Ten strictly correlated electrons in a dome-shaped dot

In the continuous plane, ten electrons have a density ρ ∝ (1 − r²/4) for r < 2. Pairs at distance d repel with w = 1/d. V is the least mean repulsion of any plan, a joint distribution of the 10 positions with density ρ.

Bounds on V are rounded outwards (lower ones down, upper ones up), and percentages come from the printed numbers unless stated otherwise.

A first bound uses only ∫r²ρ = 10·(4/3) = 40/3. As Σ_{i<j} d² = 10Σ|r_i|² − |Σr_i|², the mean d² of the 45 pairs is at most (2/9)·(40/3) ≈ 2.96, and since w is falling and convex in d², V is at least 45 times w at that d²: V ≥ 26.1.

Upper bounds. The mean number N(r) within r is 1, 2, … at r = 0.453, 0.650, 0.808, 0.950, 1.08, 1.21, 1.35, 1.49, 1.65. Cut ρ into 2000 thin annuli of equal weight, deal them into 200 equally likely configurations, optimize each one's angles and rotate it at random. Placing electrons at N(r) = t, 1 + t, 2 + t, … for 0 < t < 1 gives V ≤ 32.6394, the zigzag t, 2 − t, 2 + t, 4 − t, 4 + t, … gives 32.5568, and annealing the deal gives 32.5210 (6 s).

Lower bounds. Suppose w ≥ g = u(r) + u(r′) + Σ_{l≤L} K_l(r, r′) cos lθ at all radii and mutual angles θ, where each kernel K_l is positive semidefinite. Summed over all pairs and self-pairs, its term is a sum of squared multipole moments, which average at least those of ρ (zero for l > 0). So V ≥ 9∫ρu + ½∬ρρK₀ − ½Σ∫ρK_l(r, r). A semidefinite program finds g in 18 radial splines, and interval arithmetic checks it everywhere, lowering it slightly where needed. Gaps to the best plan are relative to its repulsion:
L | unknowns | V ≥ | gap | time | g at r = r′ = 1.1
0 | 171 | 23.1450 | 29% | 4 s | 0.455
1 | 342 | 29.3107 | 9.9% | 5 s | 0.638 + 0.259 cos θ
2 | 513 | 31.4233 | 3.4% | 5 s | 0.746 + 0.417 cos θ + 0.126 cos 2θ
3 | 684 | 32.2019 | 0.98% | 5 s | 0.816 + 0.522 cos θ + 0.206 cos 2θ + 0.065 cos 3θ
4 | 855 | 32.4384 | 0.25% | 6 s | 0.857 + 0.585 cos θ + 0.255 cos 2θ + 0.102 cos 3θ + 0.029 cos 4θ
6 | 1197 | 32.4916 | 0.090% | 8 s | 0.880 + 0.623 cos θ + 0.286 cos 2θ + 0.126 cos 3θ + 0.046 cos 4θ + 0.011 cos 5θ
8 | 1539 | 32.4921 | 0.089% | 10 s | 0.881 + 0.624 cos θ + 0.287 cos 2θ + 0.127 cos 3θ + 0.046 cos 4θ + 0.011 cos 5θ
Terms of g under 0.0005 in size are left out.

So 32.4921 ≤ V ≤ 32.5210. What follows is uncertified. In the best plan, multipole fluctuations account for 3% of the unrounded gap (l = 0), 8% (l = 1), 12% (l = 2), 9% (l = 3), 4% (l = 4), 3% (l = 5) and 2% (l = 6). The rest is any other l, w − g on the plan's pairs, and discretization.

The bound's derivative approximates the Kantorovich potential v = δV/δρ; a trap −v would balance the repulsion. The last three columns are averages over the best plan, for an electron at r and for the count within r:
r | N(r) | ρ | v − v(1.9) | r² × outward force | distance to nearest neighbour | count's variance
0.2 | 0.20 | 1.6 | 4.65 | 0.04 | 0.84 | 0.16
0.35 | 0.60 | 1.5 | 4.48 | 0.18 | 0.82 | 0.24
0.57 | 1.56 | 1.5 | 4.08 | 0.73 | 0.84 | 0.39
0.74 | 2.55 | 1.4 | 3.66 | 1.54 | 0.86 | 0.32
0.89 | 3.57 | 1.3 | 3.20 | 2.65 | 0.86 | 0.27
1 | 4.38 | 1.2 | 2.83 | 3.49 | 0.89 | 1.09
1.1 | 5.13 | 1.1 | 2.48 | 4.35 | 0.87 | 0.16
1.3 | 6.66 | 0.92 | 1.77 | 5.80 | 0.96 | 0.23
1.4 | 7.40 | 0.81 | 1.43 | 6.43 | 0.99 | 0.49
1.6 | 8.70 | 0.57 | 0.804 | 7.48 | 1.1 | 0.34
1.7 | 9.23 | 0.44 | 0.520 | 7.85 | 1.1 | 0.22
1.9 | 9.90 | 0.16 | 0 | 8.36 | 1.3 | 0.09

How closely the rounded series for g follow w at r = r′ = 1.1:
θ | w | L = 1 | L = 2 | L = 4 | L = 8
15° | 3.482 | 0.888 | 1.258 | 1.730 | 1.848
30° | 1.756 | 0.862 | 1.170 | 1.477 | 1.532
45° | 1.188 | 0.821 | 1.041 | 1.170 | 1.179
60° | 0.909 | 0.768 | 0.892 | 0.906 | 0.905
75° | 0.747 | 0.705 | 0.745 | 0.730 | 0.738
90° | 0.643 | 0.638 | 0.620 | 0.631 | 0.640
105° | 0.573 | 0.571 | 0.529 | 0.571 | 0.573
120° | 0.525 | 0.509 | 0.475 | 0.525 | 0.524
150° | 0.471 | 0.414 | 0.448 | 0.463 | 0.471
180° | 0.455 | 0.379 | 0.455 | 0.454 | 0.452

Each program's dual is a relaxed pair distribution. In any plan 10 + 2⟨Σ_{i<j} cos lθ⟩ is a mean square, but these distributions need to keep it nonnegative only for l ≤ L:
l | L = 1 | L = 2 | L = 4 | L = 8 | plan
1 | 0.4 | 0.1 | 0.1 | 0.1 | 0.1
2 | −75 | 1.7 | 0.3 | 0.2 | 0.3
3 | 37 | −64 | 4 | 4 | 4
4 | 81 | 43 | 2.0 | 2.9 | 1.1
5 | −29 | 14 | −31 | 0.7 | 0.9
6 | −43 | 61 | 58 | 10 | 4

Some of the plan's configurations, as radii and angles from the outermost, with their repulsion before rounding:
1.8 at 0°, 1.6 at 139°, 1.5 at 216°, 1.4 at 289°, 1.0 at 95°, 0.99 at 41°, 0.80 at 174°, 0.77 at 333°, 0.70 at 251°, 0.14 at 83°: repulsion 32.2
1.8 at 0°, 1.6 at 135°, 1.4 at 70°, 1.2 at 275°, 1.2 at 225°, 0.91 at 176°, 0.88 at 324°, 0.73 at 29°, 0.66 at 108°, 0.25 at 250°: repulsion 32.4
1.8 at 0°, 1.5 at 130°, 1.4 at 71°, 1.3 at 276°, 1.2 at 225°, 0.96 at 176°, 0.87 at 324°, 0.74 at 27°, 0.57 at 109°, 0.32 at 248°: repulsion 32.5
1.7 at 0°, 1.5 at 112°, 1.4 at 262°, 1.2 at 211°, 1.2 at 58°, 1.1 at 161°, 1.0 at 310°, 0.63 at 7°, 0.51 at 107°, 0.38 at 245°: repulsion 32.8
1.6 at 0°, 1.6 at 110°, 1.3 at 261°, 1.3 at 209°, 1.2 at 55°, 1.0 at 160°, 1.0 at 309°, 0.55 at 4°, 0.52 at 106°, 0.43 at 236°: repulsion 32.9